NH₃⁹⁺ as a puckered square: a two-sided bound from Temple's inequality, with the next level bounded by Sturmians

An electron moves around these fixed nuclei, with positions (x, y, z) in bohr:
  1: charge 7 at (0.001, 0, 0)
  2: charge 1 at (−0.077, 0.078, −0.05)
  3: charge 1 at (−0.077, −0.078, −0.05)
  4: charge 1 at (−0.155, 0, 0)
E is the ground-state energy. In atomic units, without the constant repulsion between the nuclei, H = −∇²/2 + V, where V is the sum over the nuclei of −(charge)/(distance from the nucleus). Write Δ for ∇².
A variational calculation with many Gaussians gives E ≈ −41.768 (computed). It guides the search, but the proof does not rely on it. The task is to bound E from both sides, without a basis set. Proved bounds are rounded outwards at each step, and the window comes from the printed bounds.

Let E₁ be the next level among states that are even in y, as the lowest one is. On these states (H − E)(H − E₁) ≥ 0, as no level lies between. For a trial state with mean ⟨H⟩ < E₁ and variance σ² = ⟨H²⟩ − ⟨H⟩², that gives
  ⟨H⟩ − σ²/(E₁ − ⟨H⟩) ≤ E ≤ ⟨H⟩ (Temple's inequality).
E₁ may be replaced by a proved lower bound that is still above ⟨H⟩, but not by a variational estimate, which is too high. So first bound E₁ from below.

Let T = (k² − ∇²)/2. By the Birman–Schwinger principle, H has as many levels below −k²/2 as −kT⁻¹V has eigenvalues above k. For one nucleus of charge Z, that operator's eigenvalues are Z/n, and its eigenfunctions are the Sturmians of shell n, which are hydrogen-like orbitals that all have the exponent k. Keep the shells n ≤ N on each nucleus, and raise its other eigenvalues to Z/(N + 1). In the inner product ⟨f|T|g⟩, that gives
  −kT⁻¹V ≤ C + F,
where the number C is the sum of Z/(N + 1) over the nuclei, and F is the sum of Z(1/n − 1/(N + 1)) times the projection on each shell that is kept. F has finite rank, so its eigenvalues are those of a small matrix of the Sturmians' overlaps. These are polynomials times exponentials, such as (1 + kR) exp(−kR) for two 1s Sturmians a distance R apart. If C plus F's second largest eigenvalue on these states is at most k, then E₁ ≥ −k²/2. Each step tries one more shell on each group of nuclei, up to N = 3, and keeps the best if it gains enough. Here are the smallest such k, rounded up, as shells are added, where N is listed for the groups of nuclei {1}, {2, 3} and {4}:
  N | size of the matrix | C | k | F's two largest eigenvalues | −k²/2, rounded down
  1, 1, 1 | 3 | 5.000 | 5.22 | 4.641, 0.219 | −14
One more step, not shown, raises the bound by less than 5% of its distance from the computed E, so it is not kept. At k = 5.22, the condition was verified in interval arithmetic, which proves E₁ ≥ −14.

Terms that are alike share a coefficient, and are written as sums:
  Σ is over all the nuclei
  Σ_A is over nucleus 1
  Σ_B is over nuclei 2 and 3
  Σ_K is over the pairs (1, 2) and (1, 3), 0.12 apart
  Σ_L is over the pairs (2, 4) and (3, 4), 0.12 apart
  Σ_M is over the pair (1, 4), 0.16 apart
  Σ_N is over the pair (2, 3), 0.16 apart
Inside a sum, a is the electron's distance from the first nucleus and b from the second. So |∇a| = 1 and Δa = 2/a, and c = ∇a·∇b is the cosine of the angle between the directions to the two nuclei. Also r² = x² + y² + z².

Now take ψ = P, with P a combination of Slater-like functions, so that Hψ = VP − ΔP/2. The variance is the mean square of Hψ/ψ − ⟨H⟩, the deviation of the local energy. The tables of regions show where that is large, but do not steer the search. Each round scans a fixed list of functions, with exponents and constants sized from the variational calculation, skipping any that are nearly combinations of those in use. Of the candidates that do not raise ⟨H⟩ too far, it keeps the one that gives the least σ². The others shown are sampled afterwards, favouring a low σ² or ⟨H⟩ but leaving out near-ties with the one kept. These rounds are only computed, and the last state is then treated rigorously.

Using the computed E, draw an exponent at random near 0.9√(−2E), and round it. Start with equal orbitals on all the nuclei, P = Σ(exp(−8a)).
Then ⟨H⟩ ≈ −37.8 and σ² ≈ 690. Temple's correction is about 690/24 ≈ 29.

Round 1. The variance comes from these regions:
  region | probability | share of σ² | mean deviation there
  within 0.05 of nucleus 1 | 2% | 33% | −90
  within 0.05 of nucleus 2 or 3 | 4% | 28% | 44
  within 0.05 of nucleus 4 | 2% | 17% | 60
  in between | 83% | 22% | −1
  over 0.3 from every nucleus | 9% | under 0.5% | 1.8
Some of the candidates have these Laplacians:
  f = Σ_L((b² − a²) exp(−20b)), Δf = Σ_L((40a²/b − 120b − 400a² + 80ac + 400b²) exp(−20b)).
  f = Σ_K(exp(−8a)/(0.5 + b)), Δf = Σ_K((−16/(a(0.5 + b)) + 64/(0.5 + b) − 2/(b(0.5 + b)²) + 16c/(0.5 + b)² + 2/(0.5 + b)³) exp(−8a)).
  f = Σ_M(exp(−8a)/(0.5 + b)), Δf = Σ_M((−16/(a(0.5 + b)) + 64/(0.5 + b) − 2/(b(0.5 + b)²) + 16c/(0.5 + b)² + 2/(0.5 + b)³) exp(−8a)).
  f = Σ_K(exp(−8a)/(0.2 + b)), Δf = Σ_K((−16/(a(0.2 + b)) + 64/(0.2 + b) − 2/(b(0.2 + b)²) + 16c/(0.2 + b)² + 2/(0.2 + b)³) exp(−8a)).
  f = Σ_A(exp(−8a)), Δf = Σ_A((64 − 16/a) exp(−8a)).
With the coefficients that minimize σ² for each of the 90 candidates, the results include:
  function | its coefficient | ⟨H⟩ | σ²
  Σ_L((b² − a²) exp(−20b)) | 11 | −38.10 | 596
  Σ_K(exp(−8a)/(0.5 + b)) | 3.7 | −41.69 | 30.7
  Σ_M(exp(−8a)/(0.5 + b)) | 7.9 | −41.58 | 46.3
  Σ_K(exp(−8a)/(0.2 + b)) | 1.2 | −41.17 | 211
  Σ_A(exp(−8a)) | 11 | −41.49 | 21.5
Keep Σ_A(exp(−8a)). Rounded, P = Σ(exp(−8a)) + 10 Σ_A(exp(−8a)).
Then ⟨H⟩ ≈ −41.49 and σ² ≈ 22. Temple's correction is about 22/27 ≈ 0.81.

Round 2. The variance comes from these regions:
  region | probability | share of σ² | mean deviation there
  within 0.05 of nucleus 1 | 4% | 10% | −2
  within 0.05 of nucleus 2 or 3 | 3% | 10% | −4
  within 0.05 of nucleus 4 | 1% | 7% | 3
  in between | 83% | 61% | −0.4
  over 0.3 from every nucleus | 9% | 12% | 5
Some of the candidates have these Laplacians:
  f = Σ_K(b exp(−8a)), Δf = Σ_K((2/b − 16b/a + 64b − 16c) exp(−8a)).
  f = Σ_L(exp(−1.6a − 6.4b)), Δf = Σ_L((−3.2/a − 12.8/b + 2.56(17 + 8c)) exp(−1.6a − 6.4b)).
  f = Σ_L(b exp(−8a)), Δf = Σ_L((2/b − 16b/a + 64b − 16c) exp(−8a)).
With the coefficients that minimize σ² for each of the 89 candidates, the results include:
  function | its coefficient | ⟨H⟩ | σ²
  Σ_K(exp(−8a)/(0.5 + b)) | 1.6 | −41.69 | 13.3
  Σ_K(b exp(−8a)) | −4.5 | −41.74 | 10.6
  Σ_L(exp(−1.6a − 6.4b)) | no gain (meaning under about 1%)
  Σ_L(b exp(−8a)) | −0.92 | −41.56 | 20.3
Keep Σ_K(b exp(−8a)). Rounded, P = Σ(exp(−8a)) + 13 Σ_A(exp(−8a)) − 5 Σ_K(b exp(−8a)).
Then ⟨H⟩ ≈ −41.75 and σ² ≈ 11. Temple's correction is about 11/28 ≈ 0.39.

Round 3. The variance comes from these regions:
  region | probability | share of σ² | mean deviation there
  within 0.05 of nucleus 1 | 5% | 42% | 6
  within 0.05 of nucleus 2 or 3 | 3% | 25% | 3
  within 0.05 of nucleus 4 | 1% | 9% | 2
  in between | 84% | 23% | −0.5
  over 0.3 from every nucleus | 7% | 1% | 0.9
Some of the candidates have these Laplacians:
  f = Σ_B(exp(−8a)), Δf = Σ_B((64 − 16/a) exp(−8a)).
  f = exp(−8√(0.03 + r²)), Δf = (64r²/(0.03 + r²) + 8r²/((0.03 + r²)√(0.03 + r²)) − 24/√(0.03 + r²)) exp(−8√(0.03 + r²)).
  f = Σ_M(ab exp(−10a − 10b)), Δf = Σ_M((2a/b + 2b/a − 20a(2 + c) − 20b(2 + c) + 2c + 200ab(1 + c)) exp(−10a − 10b)).
  f = z exp(−15√(0.03 + r²)), Δf = (225r²z/(0.03 + r²) + 15r²z/((0.03 + r²)√(0.03 + r²)) − 75z/√(0.03 + r²)) exp(−15√(0.03 + r²)).
  f = Σ_M((a + b) exp(−4a − 4b)), Δf = Σ_M((2/a + 2/b − 32 − 8a/b − 8b/a + 32a + 32b − 16c + 32ac + 32bc) exp(−4a − 4b)).
  f = Σ_A(exp(−8a)/(0.5 + a)), Δf = Σ_A((−16/(a(0.5 + a)) + 64/(0.5 + a) − 2/(a(0.5 + a)²) + 16/(0.5 + a)² + 2/(0.5 + a)³) exp(−8a)).
With the coefficients that minimize σ² for each of the 87 candidates, the results include:
  function | its coefficient | ⟨H⟩ | σ²
  Σ_B(exp(−8a)) | no gain
  exp(−8√(0.03 + r²)) | 5.8 | −41.751 | 2.82
  Σ_M(ab exp(−10a − 10b)) | 130 | −41.753 | 5.55
  z exp(−15√(0.03 + r²)) | no gain
  Σ_L((b² − a²) exp(−20b)) | 5.0 | −41.738 | 9.32
  Σ_M((a + b) exp(−4a − 4b)) | 3.5 | −41.713 | 8.85
  Σ_A(exp(−8a)/(0.5 + a)) | −3.1 | −41.751 | 2.94
Keep exp(−8√(0.03 + r²)). Rounded, P = Σ(exp(−8a)) + 20 Σ_A(exp(−8a)) − 11 Σ_K(b exp(−8a)) + 6 exp(−8√(0.03 + r²)).
Then ⟨H⟩ ≈ −41.75 and σ² ≈ 2.9. Temple's correction is about 2.9/28 ≈ 0.10.

Round 4. The variance comes from these regions:
  region | probability | share of σ² | mean deviation there
  within 0.05 of nucleus 1 | 5% | 4% | 0.1
  within 0.05 of nucleus 2 or 3 | 3% | 16% | 0.7
  within 0.05 of nucleus 4 | 1% | 17% | −6
  in between | 85% | 62% | within ±0.05
  over 0.3 from every nucleus | 6% | 1% | within ±0.05
Some of the candidates have these Laplacians:
  f = Σ_M(b exp(−8a)), Δf = Σ_M((2/b − 16b/a + 64b − 16c) exp(−8a)).
  f = z² exp(−8√(0.03 + r²))/(0.03 + r²), Δf = (2/(0.03 + r²) − 56z²/((0.03 + r²)√(0.03 + r²)) − 14z²/(0.03 + r²)² + 64r²z²/(0.03 + r²)² + 40r²z²/((0.03 + r²)²√(0.03 + r²)) + 8r²z²/(0.03 + r²)³) exp(−8√(0.03 + r²)).
  f = z² exp(−8√(0.1 + r²))/(0.1 + r²), Δf = (2/(0.1 + r²) − 56z²/((0.1 + r²)√(0.1 + r²)) − 14z²/(0.1 + r²)² + 64r²z²/(0.1 + r²)² + 40r²z²/((0.1 + r²)²√(0.1 + r²)) + 8r²z²/(0.1 + r²)³) exp(−8√(0.1 + r²)).
  f = Σ_N((a − b) exp(−8a) + (b − a) exp(−8b)), Δf = Σ_N((2/a − 2/b − 32 + 16b/a + 64a − 64b + 16c) exp(−8a) + (−2/a + 2/b − 32 + 16a/b − 64a + 64b + 16c) exp(−8b)).
  f = Σ_M(exp(−6.4a − 1.6b)), Δf = Σ_M((−12.8/a − 3.2/b + 2.56(17 + 8c)) exp(−6.4a − 1.6b)).
  f = Σ_L(exp(−10a − 10b)), Δf = Σ_L((−20/a − 20/b + 200 + 200c) exp(−10a − 10b)).
With the coefficients that minimize σ² for each of the 85 candidates, the results include:
  function | its coefficient | ⟨H⟩ | σ²
  Σ_M(b exp(−8a)) | −8.2 | −41.762 | 0.923
  z² exp(−8√(0.03 + r²))/(0.03 + r²) | −0.42 | −41.751 | 2.79
  z² exp(−8√(0.1 + r²))/(0.1 + r²) | no gain
  Σ_N((a − b) exp(−8a) + (b − a) exp(−8b)) | 1.6 | −41.758 | 1.41
  Σ_M(exp(−6.4a − 1.6b)) | 6.3 | −41.764 | 0.850
  Σ_L(exp(−10a − 10b)) | 0.63 | −41.747 | 2.29
Keep Σ_M(exp(−6.4a − 1.6b)). Rounded, P = Σ(exp(−8a)) + 20 Σ_A(exp(−8a)) − 12.5 Σ_K(b exp(−8a)) + 4.6 exp(−8√(0.03 + r²)) + 6 Σ_M(exp(−6.4a − 1.6b)).
Then ⟨H⟩ ≈ −41.764 and σ² ≈ 0.85. Temple's correction is about 0.85/28 ≈ 0.030.
One more round finds a smaller σ², but it is below the search's preset floor on σ², so that state is not kept, and the search stops.

For the last state kept, integration with interval arithmetic on boxes, with separate bounds at the nuclei and far away, gives −41.7664 ≤ ⟨H⟩ ≤ −41.7613 and σ² ≤ 0.860. Temple's correction is at most 0.860/27.7 ≤ 0.0311, which proves −41.7975 ≤ E ≤ −41.7613, a window of 0.036.